The transverse-field Ising model on a 7-site fragment of the honeycomb lattice, at Γ = 3

With Pauli matrices on 7 sites, H = C − Γ Σ Xᵢ and C = Σ J ZᵢZⱼ over 6 bonds:
J = −1 on 1–2, 2–3, 3–5, 4–6, 5–6, 6–7
Bound the lowest energy E₀.

Bounds are rounded outwards (lower ones down, upper ones up), and the values g(b) are rounded down before they are summed. Errors come from the printed bounds.

C is least, −6, in 2 configurations, such as all up. So −6 − 7×3 = −27 ≤ E₀ ≤ −21, the energy with every X = 1. Give each site half of its bonds' energy, of size at most ½Σ|J|. Xᵢ anticommutes with that, so E₀ ≥ −3×√(3² + 0.5²) − 3×√(3² + 1²) − √(3² + 1.5²) ≥ −21.966.

No off-diagonal element is positive, so E₀ ≥ min Hψ/ψ over configurations, for any ψ > 0 (Barta). Take ψ = r^(C/2) with r = 0.85. If flipping site i raises C by 2bᵢ, then Hψ/ψ = Σ g(bᵢ) with g(b) = −b/2 − 3×0.85ᵇ, which is at least −3.343 at b = 3, −3.168 at 2, −3.05 at 1, −3 at 0, −3.03 at −1, −3.153 at −2, −3.385 at −3. The worst configuration at each value of C:
C | configurations | down spins of the worst | Hψ/ψ
−6 | 2 | {} | g(3) + 3g(2) + 3g(1) ≥ −21.997
−4 | 12 | {1} | g(3) + 2g(2) + 2g(1) + g(0) + g(−1) ≥ −21.809
−2 | 30 | {2} | g(3) + g(2) + 2g(1) + g(0) + g(−1) + g(−2) ≥ −21.794
0 | 40 | {6} | 2g(2) + g(1) + g(0) + 2g(−1) + g(−3) ≥ −21.831
2 | 30 | {1,2,3,6} | g(2) + g(1) + g(0) + 2g(−1) + g(−2) + g(−3) ≥ −21.816
4 | 12 | {3,6} | g(1) + g(0) + 2g(−1) + 2g(−2) + g(−3) ≥ −21.801
6 | 2 | {1,3,6} | 3g(−1) + 3g(−2) + g(−3) ≥ −21.934
So Barta's bound is E₀ ≥ −21.997.

The eigenvector certifies −21.50348 ≤ E₀ ≤ −21.50347. It has mean X ≈ 0.98, and weight ≈ 0.043 on the 2 minima of C. Optimized Barta and Rayleigh bounds, with sizes counted after symmetry, and errors from that upper end relative to the 0.50347 that it gains below −21:
  log ψ ∝ C (1 parameter): −21.973 (93%) and −21.4999 (0.71%)
  a weight per bond (5 parameters): −21.951 (89%) and −21.4999 (0.71%)
  + ZᵢZⱼ at distance 2 (10 parameters): −21.554 (10%) and −21.50340 (0.014%)
  + all ZᵢZⱼ (16 parameters): −21.520 (3.3%) and −21.50347 (<0.01%)
  + any function of each bᵢ (17 parameters): −21.5087 (1.0%) and −21.50347 (<0.01%)
Minimizing ⟨H⟩ subject only to ⟨O†O⟩ ≥ 0 needs no enumeration. It gives −21.5107 (1.4%; 54 moments) with O spanned by 1 and single Paulis, −21.5107 (1.4%; 81 moments) with bond ZZ too and −21.50351 (<0.01%; 297 moments, 0.1 s) with all bond strings.

The two simple lower bounds at other fields, each retuned:
Γ | anticommutation ≥ | r | Barta ≥ | E₀ ≤
0.25 | −6.30 | 0.38 | −6.41 | −6.15
1 | −9.40 | 0.648 | −9.48 | −8.59
10 | −70.30 | 0.9513 | −70.31 | −70.15